Magnetization steps of spins 1/2 on a truncated cube

All 24 sites have spin s = 1/2. H = Σ J Sᵢ·Sⱼ over 36 bonds:
J = 1 on the path 1–2–…–24, 1–3, 1–17, 2–11, 4–6, 5–20, 7–9, 8–24, 10–12, 13–15, 14–23, 16–18, 19–21, 22–24
Bound the lowest energy E(S) of each total spin. With M the total Sᶻ, which M are provably the ground state's in H − hM?

Bounds on E(S) are rounded outwards (lower ones down, upper ones up). Gaps, steps and percentages come from the printed numbers.

The polarized state has E(12) = 36×0.25 = 9. A magnon Σ uᵢS⁻ᵢ lowers this by ε if εuᵢ = Σⱼ J sⱼ(uᵢ − uⱼ). Here Σⱼ J sⱼ is 1.5 on every site, which leads to ε(ε − 1/2)³(ε − 1)(ε − 3/2)⁵(ε − 2)³(ε − 5/2)⁵(ε² − (5/2)ε + 1/2)³ = 0. The largest ε is 2.5 (5-fold). Magnons are bosons whose hard cores and SᶻSᶻ repulsion (J > 0) only raise the energy, so E(12 − k) ≥ 9 − 2.5k, and ε is the saturation field. A mode with this ε has u = 1 on {1,11,13,16} and −1 on {2,12,15,17}, and 0 elsewhere. Another lives on {5,6,7,8,20,21,22,24}. No bond joins these sets, so the bound is attained for k ≤ 2, and M jumps by at least 2 at h = 2.5.

For S = 4, split H − M into solvable pieces and their symmetry images, whose minima add up to a lower bound. S(A) sums the spins on the sites A, and a ⊗ b → c gives the sizes of two spins and of their sum. M′ is a piece's own M:
  S₁·S₁₇ − M′ is least at 1/2 ⊗ 1/2 → 0: −0.75 − 1×0 = −0.75 [12 images]
  0.5 S(1,2,3)² is least at spin 1/2: 0.5×0.75 = 0.375 [8 images]
The pieces' fields total 1 on every site. Subtract the squares' s(s+1) terms, 9. The sum is −12×0.75 + 8×0.375 − 9 = −15, so at M = S, E(S) ≥ −15 + S.

A moment bound minimizes ⟨H⟩ requiring only ⟨O†O⟩ ≥ 0 for spin polynomials O of a given degree (at degree 3, scalars and vectors on connected sites), and that S² acts as S(S+1) in the moments used. From degree 2 it also uses two facts about a sector's lowest state: ⟨[H, Sᵢ·Sⱼ×Sₖ]⟩ = 0, and ⟨[O, [H, O]]⟩ ≥ 0 for O = Σ c Sᵢ·Sⱼ. At S = 4 the sizes are 11 (<0.1 s), 755 (6 s) and 1185 (10 s) moments. Certified bounds on E(S), with the pieces retuned for each S:
S | multiplets | magnons ≥ | pieces ≥ | degree 1 ≥ | degree 2 ≥ | degree 3 ≥ | trial ≤
11 | 23 | 6.500 | 6.500 | −4.251 | 6.319 | 6.471 | 6.500
10 | 252 | 4.000 | 4.000 | −6.542 | 3.602 | 3.912 | 4.000
9 | 1748 | 1.500 | 1.500 | −8.626 | 1.026 | 1.414 | 1.562
8 | 8602 | −1.000 | −1.000 | −10.501 | −1.406 | −0.994 | −0.733
7 | 31,878 | −3.500 | −3.500 | −12.167 | −3.653 | −3.245 | −2.855
6 | 92,092 | −6.000 | −6.000 | −13.626 | −5.653 | −5.300 | −4.854
5 | 211,508 | −8.500 | −8.500 | −14.876 | −7.378 | −7.110 | −6.548
4 | 389,367 | −11.000 | −11.000 | −15.917 | −8.805 | −8.532 | −8.055
3 | 572,033 | −13.500 | −12.000 | −16.751 | −9.909 | −9.603 | −9.138
2 | 653,752 | −16.000 | −13.000 | −17.376 | −10.680 | −10.414 | −10.045
1 | 534,888 | −18.500 | −14.000 | −17.792 | −11.152 | −10.975 | −10.675
0 | 208,012 | −21.000 | −15.000 | −18.001 | −11.352 | −11.240 | −11.208

Relative to the spectrum's width, about 9 + 11.208 = 20.208, the worst gaps to the trial energies are 48% for magnons (at S = 0), 19% for pieces (at S = 0), 53% for degree 1 (at S = 11), 4.1% for degree 2 (at S = 5) and 2.8% for degree 3 (at S = 5).

M = S is lowest wherever its trial energy − hS is below the lower bound − hS′ of every other spin S′. That proves these steps below saturation:
  M = 0 between h = 0 and −10.975 + 11.208 = 0.233
This, at M = 0, spans 9.3% of the saturation field. The table leaves M = 1, 2, 3, 4, 5, 6, 7, 8, 9 and 10 undecided.